Quantum free energy of scalar vibrations on a two-dimensional net with coordination 2, 3 and 4 at T = 1/4

The infinite net has sites A to E in each cell (r₁,r₂). The bonds are A–B, A–E, A–E(0,−1), B–C, C–C(0,1), C–D, D–D(0,1), D–E(−1,0) and their translates, where a bare letter means cell 0. Each site has one displacement u, with mass 1. Bonds have energy ½κ(u − u′)², with κ = 1 on every bond. With ħ and Boltzmann's constant 1, bound W, the excess of the quantum over the classical free energy per mode.

Bounds are rounded outwards (lower ones down, upper ones up), and the gaps between them come from the printed numbers.

W is the mean of g = T ln(sinh y/y), y = 2√x, over the eigenvalues x = ω² of D, the matrix of force constants. As a sum of T ln(1 + x/ν²) over Matsubara frequencies ν, g(x) has derivatives of alternating sign. The absolute entries of D map the site weights (1, 1, 2, 2, 1) to (6, 5, 15, 15, 7), at most 15/2 times as much, so x ≤ 15/2.

Summing the squares in a row of Dᵏ gives the diagonal of D²ᵏ.
At A, D²: 3² + 3×1² = 12; D⁴: 12² + 2×6² + 5² + 5×1² = 246; D⁶: 53² + 2×32² + 23² + 5×9² + 11×1² = 5802.
At B, D²: 2² + 2×1² = 6; D⁴: 2×6² + 5² + 5×1² = 102; D⁶: 33² + 2×23² + 3×10² + 2×8² + 2×2² + 9×1² = 2592.
At C, D²: 4² + 4×1² = 20; D⁴: 20² + 3×8² + 6² + 2×2² + 6×1² = 642.
At D, D²: 4² + 4×1² = 20; D⁴: 20² + 3×8² + 7² + 2×2² + 7×1² = 656.
At E, D²: 3² + 3×1² = 12; D⁴: 12² + 7² + 2×6² + 7×1² = 272; D⁶: 55² + 43² + 2×32² + 11² + 2×10² + 4×8² + 2×2² + 7×1² = 7514.

For k = 0, 1, …, the moments mₖ = ⟨xᵏ⟩ begin 1, 16/5, 14, 352/5, 1918/5, 11036/5, 66124/5, 81780. The means of (15/2 − x)xᵏ begin 43/10, 10, 173/5, 722/5, 3349/5, 16646/5.

A Gauss, Radau or Lobatto rule replaces the spectrum by a few weighted nodes with the same moments up to order K, fixing none, one or both ends of x's range as nodes. The others are the roots of a polynomial that is orthogonal under the weight which vanishes at those ends. The rule integrates a Hermite interpolant of g, whose remainder has one sign, so rules with a node at 0 give lower bounds and the others upper bounds.
K = 1: Lobatto gives (43/75) g(0) + (32/75) g(15/2), so W ≥ 0.328.
   Gauss gives g(16/5), so W ≤ 0.403.
K = 2: Radau gives (47/175) g(0) + (128/175) g(35/8), so W ≥ 0.376.
   Radau gives 0.8310 g(100/43) + (376/2225) g(15/2) ≈ 0.2575 + 0.1303, so W ≤ 0.388.
K = 3: Lobatto gives (813/4325) g(0) + 0.7154 g(173/50) + (244/2525) g(15/2) ≈ 0 + 0.3063 + 0.0745, so W ≥ 0.3808.
   Gauss, from the roots of 47x² − 320x + 366, gives 0.55238 g(1.4545) + 0.44762 g(5.3541) ≈ 0.11467 + 0.26885, so W ≤ 0.3836.
K = 4: Radau, from the roots of 61x² − 504x + 863, gives (521/4315) g(0) + 0.566160 g(2.42269) + 0.313098 g(5.83961) ≈ 0 + 0.18149 + 0.20072, so W ≥ 0.38221.
   Radau, from the roots of 813x² − 4582x + 4114, gives 0.434802 g(1.12072) + 0.5113485 g(4.515196) + 0.05385 g(15/2) ≈ 0.071678 + 0.269682 + 0.041511, so W ≤ 0.38288.
K = 5: Lobatto, from the roots of 6171x² − 42544x + 58093, gives 0.08693 g(0) + 0.4700 g(1.876) + 0.404775 g(5.01826) + 0.03827 g(15/2) ≈ 0 + 0.12153 + 0.23146 + 0.02950, so W ≥ 0.38249.
   Gauss, from the roots of 1563x³ − 16882x² + 49129x − 30900, gives 0.33634 g(0.86600) + 0.474565 g(3.60833) + 0.1890947 g(6.326701) ≈ 0.043922 + 0.210078 + 0.128672, so W ≤ 0.38268.
K = 6: Radau, from the roots of 15450x³ − 189981x² + 676534x − 632323, gives 0.0624178 g(0) + 0.388620 g(1.46666) + 0.418394 g(4.22476) + 0.130568 g(6.60508) ≈ 0 + 0.081263 + 0.209594 + 0.091718, so W ≥ 0.382575.
   Radau, from the roots of 378765x³ − 3475164x² + 8434451x − 4371512, gives 0.27202 g(0.70983) + 0.4138287 g(2.946009) + 0.2869333 g(5.519145) + 0.027219 g(15/2) ≈ 0.0295894 + 0.1557263 + 0.1763265 + 0.0209822, so W ≤ 0.382625.

Gaps are relative to the last row's midpoint, W ≈ 0.383, and K = 9 is skipped.
K | W ≥ | W ≤ | gap/W
6 | 0.382575 | 0.382625 | 0.013%
7 | 0.382594 | 0.382609 | 0.0039%
8 | 0.3826009 | 0.3826051 | 0.0011%
10 | 0.38260267 | 0.38260302 | 9.1×10⁻⁵%
These rules and 20 exact moments took 0.08 s. The Wigner–Kirkwood series begins 8/15 − 14/45 + 5632/14175 − 2192/3375 ≈ −0.02994, with growing terms from the second on. Over a range of T, K = 8 gives:
T | W ≥ | W ≤
1 | 0.128824 | 0.128825
1/2 | 0.236698 | 0.236699
1/4 | 0.382600 | 0.382606
1/8 | 0.52744 | 0.52765
1/16 | 0.6409 | 0.6421

Doubling the mass of every A changes the moments to 1, 29/10, 241/20, 2369/40, 5149/16, …, and K = 10 then gives 0.35145014 ≤ W′ ≤ 0.35145052. The reduced isotopic partition-function ratio r per A has ln r = 5(W − W′)/T, so 0.623043 ≤ ln r ≤ 0.623058, where Bigeleisen and Mayer's first-order formula gives 1.00.